The saturation field of the spin-1 Heisenberg bond-alternating chain with three-site exchange

Each cell n ∈ ℤ has spins aₙ and bₙ of length 1 (ħ = 1), and

H = H₀ − h Sᶻ_total, with H₀ = Σₙ [aₙ·bₙ + 0.5 bₙ·aₙ₊₁ − 0.25 ({aₙ·bₙ, bₙ·aₙ₊₁} + {bₙ·aₙ₊₁, aₙ₊₁·bₙ₊₁})],

where braces are an anticommutator. Bracket h_sat, the least h at which the polarized state is a ground state.

Bounds, and their ratios to the one-magnon threshold h₁, are rounded outwards (lower ones down, upper ones up). Those ratios and the excesses come from the printed numbers.

The polarized state has ⟨H₀⟩ = 1 + 0.5 × 1 − 2 × 0.25 × 2 = 0.5 per cell. A magnon (one spin lowered by a step) of momentum k costs an eigenvalue of h + T, where the Hermitian matrix T has

T_aa = −0.5 cos k, T_bb = −0.5 cos k, T_ab = 0.5.

With u = cos k, det(h + T) = (h − 0.5u + 0.5)(h − 0.5u − 0.5). This is h(h − 1) at k = 0 and h(h + 1) at k = π. Over all k, the largest root in h occurs at k = 0. Below it a magnon lowers the energy, so h_sat ≥ h₁ = 1, where det(h + T) = 0.25(u − 3)(u − 1).

N magnons that change H₀ by E prove h_sat ≥ −E/N. A site named twice is lowered twice. On Bloch sums of the magnon pairs a₁a₁, a₁b₁, b₁b₁ and b₁a₂ with momentum 0, H₀ changes by [[−1, 1, 0, 0.5], [1, 0, 1, −1], [0, 1, −1, 0.5], [0.5, −1, 0.5, −0.5]], with lowest level at most −2.6374, so h_sat ≥ 1.3187, above h₁. Each row below limits the span from the first magnon to the last, in sites ordered a₁, b₁, a₂, …, which cramps the larger N.

N | greatest span | states | momentum | mean span | h_sat ≥ | above h₁?
2 | 48 | 98 | 0 | 1.0 | 1.7360 | yes
3 | 24 | 648 | 0 | 2.4 | 1.8888 | yes
4 | 12 | 860 | 0 | 3.7 | 1.9864 | yes
5 | 8 | 756 | 0 | 4.9 | 2.0420 | yes
6 | 6 | 432 | 0 | 5.1 | 1.9699 | yes

The five magnons favour a₁a₂a₂a₃a₃ (2.1%), b₁b₁b₂b₂b₃ (2.1%) and a₁b₁a₂a₃a₃ (1.6%), with the rest spread over other configurations. A matrix-product state of bond dimension 16 has ⟨H₀⟩ ≤ −3.15980 and ⟨Sᶻ⟩ ≥ 0.40739 per cell, which gives h_sat ≥ (0.5 + 3.15980)/(2 − 0.40739) ≥ 2.2979.

From above, H is the sum of the translates of

K = (1/2) (a₁·b₁ + a₂·b₂ + b₁·a₂) − (1/4) ({a₁·b₁, b₁·a₂} + {b₁·a₂, a₂·b₂}) − h[(1/2) (aᶻ₁ + aᶻ₂ + bᶻ₁ + bᶻ₂)],

whose polarized state lies below all its states with 1, 2, 3 and 4 magnons beyond h ≈ 1.000, 2.592, 2.87303 and 2.348 respectively (no larger number needs more than the highest of these), so h_sat ≤ 2.874. Longer runs of sites, and added terms that cancel between translates, give these upper bounds:

best cluster tried of each length | equal shares | best terms added | excess over 2.2979 | time
a₁…b₂ | 2.874 | 2.434 | 5.9% | 0.1 s
a₁…a₃ | 2.717 | 2.366 | 3.0% | 0.2 s
a₁…b₃ | 2.624 | 2.352 | 2.4% | 1 s

So 2.2979 ≤ h_sat ≤ 2.352, which is 2.2 to 2.4 times h₁. The lower bound comes from the matrix-product state, and the upper from the row a₁…b₃, by separate certificates that are not printed.